Ising model on the fcc lattice of corners and face centres, with J₁, J₁′ and J₂″

The infinite fcc lattice of corners and face centres consists of the integer points (x, y, z) with no odd coordinate (type A) or two (type B), with metric R² = x² + y² + z². Each site has a spin σ = ±1, and H = Σ J σᵢσⱼ, counting each pair once, with couplings labelled by symmetry class.

class | R² | example | pairs per site
1 | 2 | (0,0,0) to (1,1,0), A–B | 3
1′ | 2 | (1,1,0) to (1,0,1), B–B | 3
2″ | 4 | (0,1,1) to (2,1,1), B–B, ends share no class-1 neighbours | 3/4

Bound the ground-state energy per site, E₀, for (J₁, J₁′, J₂″) = (−8, 6, 3), (5, 4, 1), (−3, 3, 1) and (1, 1, 1).

With spatial averages C = ⟨σᵢσⱼ⟩, the energy per site is E = 3J₁C₁ + 3J₁′C₁′ + (3/4)J₂″C₂″. An inequality that holds in every state of a small cluster can be averaged over all the cluster's symmetry images. That makes it a linear constraint on these moments in any configuration, periodic or not. Below, a, b, c, … are the values on a cluster's sites, in order, and brackets give the classes of their pairs. Each step adds a constraint that the last optimum violates, and minimizes E again. The steps were picked from a wider search, with the final certificate known.

For (−8, 6, 3), E = −24C₁ + 18C₁′ + (9/4)C₂″. Term by term, E ≥ −177/4 at the moments (C₁, C₁′, C₂″) = (1, −1, −1).
On the equilateral triangle a (0,0,0), b (1,1,0), c (1,0,1) [ab, ac in class 1; bc in 1′], ⟨(b+c−a)²⟩ = 3 − 4C₁ + 2C₁′ ≥ 1, as the sum is odd, so L₁ = 1 − 2C₁ + C₁′ ≥ 0. It was −2 at the last optimum; now linear programming gives E ≥ −81/4 at (0, −1, −1).
On the right triangle a (1,1,0), b (0,1,1), c (2,1,1) [ab, ac in 1′; bc in 2″], (a+b+c)² ≥ 1 gives L₂ = 1 + 2C₁′ + C₂″ ≥ 0. It was −2; now E ≥ −63/4 at (0, −1, 1).
On (1,1,0), (1,0,1), (0,1,1) [all pairs in class 1′], (a+b+c)² ≥ 1 gives L₃ = 1 + 3C₁′ ≥ 0. It was −2; now E ≥ −59/4 at (1/3, −1/3, −1/3).
On a (1,1,0), b (1,0,1), c (0,1,1), d (2,1,1), e (1,2,1) [ab, ac, ad, ae, bc, bd, ce, de in 1′; be, cd in 2″], ⟨(a+b+c+d+e)²⟩ = 5 + 16C₁′ + 4C₂″ ≥ 1, so L₄ = 1 + 4C₁′ + C₂″ ≥ 0. It was −2/3; now E ≥ −57/4 at (1/2, 0, −1).
The certificate is E + 57/4 = 12L₁ + (3/2)L₄ + (3/4)(1 + C₂″), in which no term is negative. From above, a search of periodic cells suggests σ = −1 only at (0,0,0), (2,0,0), (1,1,0), (3,1,0), (0,2,0), (1,3,0), (3,3,0), (1,0,1), (3,0,1), (0,1,1), (0,3,1), (0,0,2), (1,0,3), (3,0,3), (0,1,3), (0,3,3), with periods (4,0,0), (0,4,0), (0,0,4) (32-site cell). Per cell 24 of 96, 48 of 96 and 24 of 24 pairs are antiparallel, which matches the optimum, so E₀ = −57/4.
Relative to the ordering energy (a uniformly random configuration’s energy minus this one’s), 57/4, the gap went 211%, 42%, 11%, 3.5%, 0, and dropping one constraint reopens it to 105% (L₁) or 3.5% (L₄). The simpler choice of σ = −1 only at (0,0,0), (1,1,0), (0,1,1), (1,0,3), with periods (2,0,0), (0,2,0), (0,0,4) (8-site cell) has moments (1/3, −1/3, 1/3), so the certificate's nonzero term is 1 + C₂″ = 4/3, and it lies (3/4)·(4/3) = 1 above the lower bound.

For (5, 4, 1), E = 15C₁ + 12C₁′ + (3/4)C₂″. With L₁ to L₄, E ≥ −75/4 at (−1, −1/3, 1/3).
On the sites of L₁, (a+b+c)² ≥ 1 gives L₅ = 1 + 2C₁ + C₁′ ≥ 0. It was −4/3; now E ≥ −35/4 at (−1/3, −1/3, 1/3).
The certificate is E + 35/4 = (1/2)L₃ + (3/4)L₄ + (15/2)L₅. Take σ = −1 only where 2x + z ≡ 0, 3 mod 4 (8-site cell). Per cell 16 of 24, 16 of 24 and 2 of 6 pairs are antiparallel, which matches the optimum, so E₀ = −35/4.
Relative to the ordering energy, 35/4, the gap went 114%, 0, and dropping one constraint reopens it to 2.9% (L₃), 5.7% (L₄) or 114% (L₅). For general couplings the multipliers are (2J₁′ − J₁ − 2J₂″)/2 on L₃, 3J₂″/4 on L₄ and 3J₁/2 on L₅. Varying J₁′ alone, the proof holds for J₁′ ≥ 7/2.

For (−3, 3, 1), E = −9C₁ + 9C₁′ + (3/4)C₂″. With L₁ to L₅, E ≥ −23/4 at (1/3, −1/3, 1/3).
The certificate is E + 23/4 = (9/2)L₁ + (1/2)L₃ + (3/4)L₄. Take σ = −1 only at (0,0,0), (1,1,0), (0,1,1), (1,0,3), with periods (2,0,0), (0,2,0), (0,0,4) (8-site cell). Per cell 8 of 24, 16 of 24 and 2 of 6 pairs are antiparallel, which matches the optimum, so E₀ = −23/4.
Relative to the ordering energy, 23/4, dropping one constraint reopens the gap to 104% (L₁), 4.3% (L₃) or 8.7% (L₄). As C₁ = 1/3 − (1/2)L₁ + (1/6)L₃, any configuration within ε of E₀ has 1/3 − (1/9)ε ≤ C₁ ≤ 1/3 + (1/3)ε.

For (1, 1, 1), E = 3C₁ + 3C₁′ + (3/4)C₂″. With L₁ to L₅, E ≥ −9/4 at (−1/2, 0, −1).
The certificate is E + 9/4 = (3/8)L₄ + (3/2)L₅ + (3/8)(1 + C₂″). Take σ = −1 only at (0,0,0), (2,0,0), (2,2,0), (0,1,1), (1,2,1), (3,2,1), (0,3,1), (2,0,2), (1,1,2), (3,1,2), (1,3,2), (3,3,2), (0,1,3), (1,2,3), (3,2,3), (0,3,3), with periods (4,0,0), (0,4,0), (0,0,4) (32-site cell). Per cell 72 of 96, 48 of 96 and 24 of 24 pairs are antiparallel, which matches the optimum, so E₀ = −9/4.
Relative to the ordering energy, 9/4, dropping one constraint reopens the gap to 67% (L₅). Dropping just L₄ costs nothing. For general couplings the multipliers are (6J₁′ − 3J₁)/8 on L₄, 3J₁/2 on L₅ and (3J₁ − 6J₁′ + 6J₂″)/8 on (1 + C₂″). Varying J₂″ alone, the proof holds for J₂″ ≥ 1/2. Below 1/2 the structure is beaten by σ = −1 only where 2x + z ≡ 0, 3 mod 4 (8-site cell), with moments (−1/3, −1/3, 1/3).

The searches whose results were kept took 0.8 s.